Casimir bounds for V₁₂ as an icosahedron

All 12 sites are V⁴⁺ (s = 1/2). H = Σ J Sᵢ·Sⱼ over 30 bonds (model values, cm⁻¹):
J = 200 on the path 1–2–…–12, 1–3, 1–6, 1–10, 1–12, 2–4, 2–9, 2–10, 3–5, 3–6, 4–8, 4–9, 5–7, 5–8, 6–12, 7–11, 7–12, 8–11, 9–11, 10–12
Bound E₀, the lowest of its 4096 energies, by splitting H into solvable pieces.

Bounds are rounded outwards (lower ones down, upper ones up). Gaps, the slack and its shares come from the printed numbers.

If H is a sum of pieces, E₀ is at least the sum of their lowest eigenvalues. S(A) sums the spins on the sites A, so S(A)² = Σ s(s+1) + 2Σ Sᵢ·Sⱼ. Two such spins of sizes a and b, coupled to c (written a ⊗ b → c), have S(A)·S(B) = [c(c+1) − a(a+1) − b(b+1)]/2. Images are under the 120 symmetries generated by (1 2)(4 6)(7 8)(9 12), (3 10)(4 9)(5 11)(6 12) and (2 3)(5 9)(6 10)(7 11).

Minimizing each bond, E₀ ≥ −30×200×(1/2)×(1/2 + 1) = −4500. That would need S₁·S(2,3,6,10,12) = −5×0.75 = −3.75, below its minimum −1.75.

A star is a site with some of its neighbours. A linear program shares the couplings among stars:
  100 S₁·S(2,3,6,10,12) ≥ −100×(1/2)×(5/2 + 1) = −175 [12 images]
Pairs in several pieces get their full J: 2×100 = 200 on 1–2 (and pairs equivalent by symmetry). So E₀ ≥ −12×175 = −2100. No weights do better: ⟨Sᵢ·Sⱼ⟩ = −0.35 on 1–2 (and images) obeys all such inequalities at this energy. But it makes S(1,2,3)² = 2.25 + 2×(−3×0.35) = 0.15, below its minimum 0.75.

Adding triangles:
  50 S(1,2,3)² ≥ 50×(1/2)×(3/2) = 37.5 [20 images]
Pairs in several pieces get their full J: 2×100 = 200 on 1–2 (and pairs equivalent by symmetry). Subtract the squares' s(s+1) terms, 3000×0.75 = 2250. So E₀ ≥ 20×37.5 − 2250 = −1500. Bicliques such as S(1,2)·S(3,10) gain nothing.

S(A)², S(B)² and S(A)·S(B) commute, so mixed pieces are solvable too, bonded or not:
  (1320/19) S₁·S(2,3,6,10,12) + (220/19) S(2,3,6,10,12)² is least at 1/2 ⊗ 3/2 → 1: (1320/19)×(−5/4) + (220/19)×(15/4) = −825/19 [12 images]
  −(60/19) S₁·S(2,4,5,7,9) + (10/19) S(2,4,5,7,9)² is least at 1/2 ⊗ 3/2 → 2: −(60/19)×(3/4) + (10/19)×(15/4) = −15/38 [120 images]
  −(40/19) S(1,2,3)·S(5,7,8) + (40/57) S(1,2,3)² + (40/57) S(5,7,8)² is least at 3/2 ⊗ 3/2 → 3: −(40/19)×(9/4) + (40/57)×(15/4) + (40/57)×(15/4) = 10/19 [30 images]
Pairs in several pieces get their full J: 2×1320/19 + 2×440/19 + 6×80/57 + 20×20/19 − 40/19 − 4×60/19 = 200 on 1–2; 2×440/19 + 16×20/19 − 6×40/19 − 16×60/19 = 0 on 1–4; 20×20/19 − 10×40/19 = 0 on 1–8 (and pairs equivalent by symmetry). Subtract the squares' s(s+1) terms, (21600/19)×(3/4) = 16200/19. So E₀ ≥ −12×825/19 − 120×15/38 + 30×10/19 − 16200/19 = −26700/19.

Any state's mean energy bounds E₀ from above. A collinear state with 2, 3, 6, 7, 8, 10 down frustrates 1–12, 2–3, 2–10, 3–6, 4–5, 4–9, 6–7, 7–8, 9–11, 11–12 and gives −20×50 + 10×50 = −500. In a coupled state Sᵢ acts as gᵢS(A) (projection theorem), with g = 1 at first. Joining A to B adds the energy K times the product S(A)·S(B), where K = Σ J gᵢgⱼ over the bonds between them:
  Align S(1,9) to 1: g = 1/2.
  Align S(4,6) to 1: g = 1/2.
  Align S(8,12) to 1: g = 1/2.
  S₇ with S(8,12), 1/2 ⊗ 1 → 1/2: product (0.75 − 0.75 − 2)/2 = −1, K = 2×200×(1/2) = 200, energy −200; g scales by (0.75 − 1)/0.75 = −1/3 and 4/3.
  S(7,8,12) with S₁₀, 1/2 ⊗ 1/2 → 1: product (2 − 0.75 − 0.75)/2 = 0.25, K = 200×(2/3) = 400/3, energy 100/3; g scales by 1/2 and 1/2.
  S(4,6) with S₅, 1 ⊗ 1/2 → 1/2: product (0.75 − 2 − 0.75)/2 = −1, K = 2×200×(1/2) = 200, energy −200; g scales by (2 − 1)/0.75 = 4/3 and −1/3.
  S₂ with S(4,5,6), 1/2 ⊗ 1/2 → 1: product (2 − 0.75 − 0.75)/2 = 0.25, K = 200×(2/3) = 400/3, energy 100/3; g scales by 1/2 and 1/2.
  S(7,8,10,12) with S₁₁, 1 ⊗ 1/2 → 1/2: product (0.75 − 2 − 0.75)/2 = −1, K = 200×(−1/6) + 2×200×(1/3) + 200×(1/2) = 200, energy −200; g scales by (2 − 1)/0.75 = 4/3 and −1/3.
  S(1,9) with S(7,8,10,11,12), 1 ⊗ 1/2 → 1/2: product (0.75 − 2 − 0.75)/2 = −1, K = 2×200×(1/2)×(2/3) + 2×200×(4/9)×(1/2) + 200×(−1/3)×(1/2) = 1700/9, energy −1700/9; g scales by (2 − 1)/0.75 = 4/3 and −1/3.
  S(2,4,5,6) with S₃, 1 ⊗ 1/2 → 1/2: product (0.75 − 2 − 0.75)/2 = −1, K = 200×(1/2) + 2×200×(1/3) + 200×(−1/6) = 200, energy −200; g scales by (2 − 1)/0.75 = 4/3 and −1/3.
  S(1,7…12) with S(2…6), 1/2 ⊗ 1/2 → 0: product (0 − 0.75 − 0.75)/2 = −0.75, K = 50000/243, energy −12500/81.
So E₀ ≤ −4×200 + 2×100/3 − 1700/9 − 12500/81 = −87200/81, with S = 0.

method | certified E₀ | relative gap to −1237.5
30 bonds | ≥ −4500.0 | 264%
+ 312 stars | ≥ −2100.0 | 70%
+ 20 triangles | ≥ −1500.0 | 21%
+ 30 bicliques | ≥ −1500.0 | 21%
162 pieces as above | ≥ −1405.3 | 14%
SDP, ⟨O†O⟩ ≥ 0 for O linear in the spins (3 moments, <0.1 s) | ≥ −2012.5 | 63%
SDP, O quadratic (27 moments, <0.1 s) | ≥ −1282.9 | 3.7%
collinear | ≤ −500.0 | 60%
coupled | ≤ −1076.5 | 13%
diagonalization (blocks ≤ 297, <0.1 s) | −1237.6 to −1237.5 | 0

Uncertified ⟨Sᵢ·Sⱼ⟩, averaged over images, in the ground state (coupled state in brackets): −0.206 (−0.179) on 1–2. The last split's slack, −1237.5 + 1405.3 = 167.8, divides among its pieces by how far their means in that state (from unrounded correlations) exceed their minima:
piece | mean | minimum | share with images
−(60/19) S₁·S(2,4,5,7,9) + (10/19) S(2,4,5,7,9)² | 0.685 | −15/38 | 77%
−(40/19) S(1,2,3)·S(5,7,8) + (40/57) S(1,2,3)² + (40/57) S(5,7,8)² | 1.38 | 10/19 | 15%
(1320/19) S₁·S(2,3,6,10,12) + (220/19) S(2,3,6,10,12)² | −42.4 | −825/19 | 7%
Rounding makes the shares total 99%.

Diagonalization finds S = 0 for the ground state. It puts other total spins, led by 1, above −1057.7, so at least 179.8 cm⁻¹ higher.